Handy–Bessis bounds for the potential −2/r + r² + 0.1r⁶ (two dimensions, ℓ = 1)

A particle in two dimensions has H = ½p² + V(r), with V = −2/r + r² + 0.1r⁶ and ħ = m = 1. Its angular momentum is ℓ = 1. Bound the lowest level of this sector, E₀.

Bounds, including derived ones, are rounded outwards (lower ones down, upper ones up). Widths come from the printed numbers.

The reduced radial function u obeys −0.5u″ + Uu = Eu, with U = 0.375r⁻² − 2r⁻¹ + r² + 0.1r⁶, and vanishes at the origin like r^(3/2). The lowest state has no node, so μₜ = ∫rᵗ Gu dr, with G = r^(3/2), are the moments of a positive measure. For a test function Gh, (H − E)Gh = GR with
  R = −0.5h″ − 1.5r⁻¹h′ + (0.1r⁶ + r² − 2r⁻¹ − E)h.
At E = E₀, ∫GRu dr = 0. Taking h = rᵗ gives
  0.1μₜ₊₆ + μₜ₊₂ − Eμₜ − 2μₜ₋₁ − 0.5t(t + 2)μₜ₋₂ = 0
With μ₀ = 1, in terms of E, μ₁, μ₋₁, μ₂, μ₃, μ₄ and μ₅,
  μ₆ = 10E + 20μ₋₁ − 10μ₂
  μ₇ = 20 + 10Eμ₁ + 15μ₋₁ − 10μ₃
  μ₈ = 40 + 20μ₁ + 10Eμ₂ − 10μ₄
  μ₉ = 75μ₁ + 20μ₂ + 10Eμ₃ − 10μ₅

Their Hankel matrix must be positive, also when weighted by r⁻¹. For instance,
  μ₄μ₆ − μ₅² = 10Eμ₄ − 10μ₂μ₄ + 20μ₄μ₋₁ − μ₅² ≥ 0
  μ₅μ₇ − μ₆² = −100E² + 200Eμ₂ + 20μ₅ − 400Eμ₋₁ + 10Eμ₁μ₅ − 100μ₂² + 400μ₂μ₋₁ − 10μ₃μ₅ + 15μ₅μ₋₁ − 400μ₋₁² ≥ 0
Where that fails, some h has R > 0, which the integral above forbids at E₀. At E = 0.45,
  h = r⁴ − 11r³ + 46r² − 84r + 56.8
  h′ = 4r³ − 33r² + 92r − 84
  h″ = 12r² − 66r + 92
  R = 0.1r¹⁰ − 1.1r⁹ + 4.6r⁸ − 8.4r⁷ + 6.68r⁶ − 11r⁵ + 45.55r⁴ − 81.05r³ + 46.1r² + 28.3r − 41.56 + 12.4r⁻¹
R is positive for r > 0, with minimum 0.16 at r ≈ 0.700. As h > 0 too, the local energy E + R/h exceeds E, and E₀ > 0.45 (Barta).
At E = 0.8,
  h = r⁴ + 4r³ − 49r² + 119r − 89.7
  h′ = 4r³ + 12r² − 98r + 119
  h″ = 12r² + 24r − 98
  R = 0.1r¹⁰ + 0.4r⁹ − 4.9r⁸ + 11.9r⁷ − 7.97r⁶ + 4r⁵ − 49.8r⁴ + 113.8r³ − 70.5r² − 27.2r + 29.76 + 0.9r⁻¹
R is positive for r > 0, with minimum 0.088 at r ≈ 1.14. Here h changes sign at r ≈ 1.91. Kept only where h < 0, so that hR < 0, the test function is a trial state of energy below E, so E₀ < 0.8.
The table has the best bounds found as more moments are used, each with an exactly checked h. Diagonalization guides the search for E. The interval's width is relative to the first excitation energy in this sector, E₁ − E₀ ≈ 4.53.

moments up to | matrix size | E₀ | width | seconds
r⁶ | 4 | none | — | 0.02
r⁸ | 5 | ≥ −2.8 | — | 0.05
r¹⁰ | 6 | [0.49, 0.75] | 0.057 | 0.05
r¹² | 7 | [0.582, 0.5961] | 0.0031 | 0.06
r¹⁴ | 8 | [0.5895, 0.5935] | 8.8×10⁻⁴ | 0.07
r¹⁶ | 9 | [0.59130, 0.59213] | 1.8×10⁻⁴ | 0.07
r²⁰ | 11 | [0.591650, 0.591673] | 5.1×10⁻⁶ | 0.1
r²⁴ | 13 | [0.5916621, 0.59166315] | 2.3×10⁻⁷ | 0.2

With moments up to r¹⁰: without the matrix weighted by r⁻¹, only E₀ ≥ 0.20 is found. Any positive factor may multiply both the measure and the test function, which changes the recursion. With moments up to r¹⁰, and factors scaled to the diagonalized state's size:

factor | E₀ | width
exp(−r) | [0.50, 0.67] | 0.038
exp(−3r) | [0.40, 0.68] | 0.062
exp(−6r) | [0.34, 2.1] | 0.39
exp(−0.5r²) | [0.52, 0.71] | 0.042
exp(−1.4r²) | [0.50, 0.69] | 0.042
exp(−3r²) | [−30.8, 1.7] | 7.2

With the factor exp(−r),
  R = −0.5h″ + (1 − 1.5r⁻¹)h′ + (0.1r⁶ + r² − 0.5 − 0.5r⁻¹ − E)h
  0.1μₜ₊₆ + μₜ₊₂ − [0.5 + E]μₜ + 0.5(2t − 1)μₜ₋₁ − 0.5t(t + 2)μₜ₋₂ = 0
At E = 0.47,
  h = r⁴ + 100r³ − 230r² − 250r + 670
  h′ = 4r³ + 300r² − 460r − 250
  h″ = 12r² + 600r − 460
  R = 0.1r¹⁰ + 10r⁹ − 23r⁸ − 25r⁷ + 68r⁶ + 100r⁵ − 230.97r⁴ − 343.5r³ + 1131.1r² − 852.5r + 145.1 + 40r⁻¹
R is positive for r > 0, with minimum 7.6 at r ≈ 1.66. Also h > 0, so E₀ > 0.47.
At E = 0.7,
  h = r⁴ − 7r³ + 13.4r² + r − 15.3
  h′ = 4r³ − 21r² + 26.8r + 1
  h″ = 12r² − 42r + 26.8
  R = 0.1r¹⁰ − 0.7r⁹ + 1.34r⁸ + 0.1r⁷ − 0.53r⁶ − 7r⁵ + 12.2r⁴ + 12.9r³ − 60.88r² + 71.4r − 34.74 + 6.15r⁻¹
R is positive for r > 0, with minimum 0.073 at r ≈ 1.29. Here h changes sign at r ≈ 1.90, so E₀ < 0.7.

moments up to | E₀ with this factor | width | seconds
r⁶ | none | — | 0.02
r⁸ | [0.23, 5.6] | 1.2 | 0.05
r¹⁰ | [0.50, 0.67] | 0.038 | 0.04
r¹² | [0.581, 0.5966] | 0.0034 | 0.05
r¹⁴ | [0.5908, 0.5946] | 8.4×10⁻⁴ | 0.06
r¹⁶ | [0.5908, 0.59184] | 2.3×10⁻⁴ | 0.08
r²⁰ | [0.591640, 0.591674] | 7.5×10⁻⁶ | 0.1
r²⁴ | [0.5916623, 0.5916638] | 3.3×10⁻⁷ | 0.2

Together, these bounds put E₀ in [0.5916623, 0.59166315]. E₀ is concave in the coefficient of r⁶ in V, with slope ⟨r⁶⟩. The same method gives E₀ ≥ 0.544937 at 0.07 and E₀ ≥ 0.6333951 at 0.13. The chords to E₀ ≤ 0.59166315 at 0.1 put ⟨r⁶⟩ in [1.39, 1.56], and diagonalization gives 1.47.

Perturbation theory about the Coulomb potential −4.5/r, whose lowest state is r^(3/2) exp(−3r), multiplies that state by 1 + h₁ + h₂ + …, with
  h₁ = (63000r − 6475r² − 5180r³ − 735r⁴ − 504r⁵ − 315r⁶ − 180r⁷)/37800
Its partial sums, of the terms as rounded, compare with the best bounds on E₀ as follows.

order | energy term | sum | (sum − nearer bound)/(E₁ − E₀)
0 and 1 | 32/27 ≈ 1.185 | 1.185 | 0.13
2 | ≈ −1.019 | 0.166 | −0.094
3 | ≈ 9.335 | 9.501 | 2.0
4 | ≈ −1374.877 | −1365.376 | −300

Let E* be the lowest level for ℓ = 2. With test functions r^(5/2) exp(−r) h,
  R = −0.5h″ + (1 − 2.5r⁻¹)h′ + (0.1r⁶ + r² − 0.5 + 0.5r⁻¹ − E)h
  0.1μₜ₊₆ + μₜ₊₂ − [0.5 + E]μₜ + 0.5(2t + 1)μₜ₋₁ − 0.5t(t + 4)μₜ₋₂ = 0
  μ₆ = 5 + 10E − 5μ₋₁ − 10μ₂
  μ₇ = −15 + 5μ₁ + 10Eμ₁ + 25μ₋₁ − 10μ₃
  μ₈ = 60 − 25μ₁ + 5μ₂ + 10Eμ₂ − 10μ₄
At E = 3.19,
  h = r⁶ − 9.6r⁵ + 33r⁴ − 45.3r³ + 16.74r² − 8r + 27.774
  h′ = 6r⁵ − 48r⁴ + 132r³ − 135.9r² + 33.48r − 8
  h″ = 30r⁴ − 192r³ + 396r² − 271.8r + 33.48
  R = 0.1r¹² − 0.96r¹¹ + 3.3r¹⁰ − 4.53r⁹ + 2.674r⁸ − 10.4r⁷ + 32.0874r⁶ − 3.376r⁵ − 187.83r⁴ + 523.657r³ − 720.5466r² + 547.02r − 214.92606 + 33.887r⁻¹
R is positive for r > 0, with minimum 0.0068 at r ≈ 1.21. Also h > 0, so E* > 3.19.
At E = 3.4,
  h = r⁴ − 7r³ + 16r² − 11r − 2.1
  h′ = 4r³ − 21r² + 32r − 11
  h″ = 12r² − 42r + 32
  R = 0.1r¹⁰ − 0.7r⁹ + 1.6r⁸ − 1.1r⁷ + 0.79r⁶ − 7r⁵ + 12.1r⁴ + 20.8r³ − 105r² + 156.4r − 104.31 + 26.45r⁻¹
R is positive for r > 0, with minimum 0.037 at r ≈ 1.47. Here h changes sign at r ≈ 2.13, so E* < 3.4.
Moments up to r²⁴ put E* in [3.2126772, 3.2126812], and E* − E₀ in [2.62101405, 2.62101890].